Two fermions and an impurity in a one-dimensional trap

Two identical fermions A of mass 3 and an atom B of mass 2 move on a continuous line, each in a harmonic trap with ħ = ω = 1. Pairs repel by gδ(x − x′), with g(AB) = 0.5. E is the lowest level of odd parity of the internal motion, without the centre of mass's ½.

Bounds are rounded outwards (lower ones down, upper ones up). Gaps come from the printed numbers.

In mass-scaled coordinates this is a plane oscillator, where a pair of reduced mass μ makes a δ line of strength γ = g√μ: 0.5√(6/5) = 0.54772 for AB. Each ordering fills a wedge of angle φ, with cos²φ = (3/2) × (6/5)/3² = 1/5 (63.435°) for AAB and cos²φ = (6/5) × (6/5)/2² = 9/25 (53.130°) for ABA. Free levels are 2, 4, 4, 6, 6, 6, 8, 8, …, and hard cores on all three pairs give 1 + 180°/63.435° in AAB, so 2 ≤ E ≤ 3.838.

In the free state with (0, 1) quanta along and across AA, √π V = 2 × 0.54772 × 4/5 ≈ 0.876, so first order estimates 2 + 0.876/√π = 2.494.

Weinstein weakens each line by letting it act on only n Hermite modes. With G their free resolvent, each negative eigenvalue of 1/γ + G(ε) is a level lifted above ε. Take ε = 2.42 and the mode x exp(−x²/2), which leaves 0.92 for the motion across. On one line G = Γ(−0.21)/2Γ(0.29) = −0.9029. Between lines whose directions differ by θ, √π G = Σⱼ C(2j, j) 4⁻ʲ cos²ʲ⁻¹θ (cos²θ − 2j sin²θ)/(2j + 2 − ε):
AB and the other AB, θ = 180° − 53.130°: −√(9/25) × [−1/0.42 − (23/50)/1.58 − (297/1000)/3.58 − 0.141/5.58 − 0.0607/7.58 + …], so the whole series gives G = 0.9452.
On the normalized difference of the AB modes, 1/γ + G = 1.8257 − 0.9029 − 0.9452 ≈ −0.022. Of one free level under 2.42, none can stay, so E ≥ 2.42. At 2.47, 0.210 lifts zero of one, too few.

Rayleigh–Ritz with polynomials in each wedge's polar coordinates gives upper bounds. Gaps are relative to the shift from 2, about 0.426.
n | trial functions | lower | upper | gap | time
1 | 4 | 2.424 | 2.457 | 7.7% | 40 ms
2 | 12 | 2.42563 | 2.42609 | 0.11% | 40 ms
4 | 40 | 2.425796 | 2.425824 | 0.0066% | 50 ms
8 | 84 | 2.4258185 | 2.4258227 | 0.00099% | 60 ms
16 | 180 | 2.42582200 | 2.42582269 | 0.00016% | 0.12 s
So 2.42582200 ≤ E ≤ 2.42582269.

The same methods enclose the other low levels of this symmetry.
level | free | bounds (lower at n = 8) | all cores hard
second | 4 | [4.011672, 4.011673] | 1 + 180°/53.130° ≈ 4.388 in ABA
third | 4 | [4.375278, 4.375290] | 3 + 180°/63.435° ≈ 5.838 in AAB
fourth | 6 | [6.009795, 6.009796] | 3 + 180°/53.130° ≈ 6.388 in ABA
fifth | 6 | [6.123051, 6.123053] | 1 + 360°/63.435° ≈ 6.675 in AAB
sixth | 6 | [6.343578, 6.343600] | 5 + 180°/63.435° ≈ 7.838 in AAB

Scaling all couplings:
g(AB) | lower at n = 16 | upper
0.05 | 2.0487012 | 2.0487013
0.25 | 2.2292945 | 2.2292947
1 | 2.7378517 | 2.7378547
5 | 3.572986 | 3.572997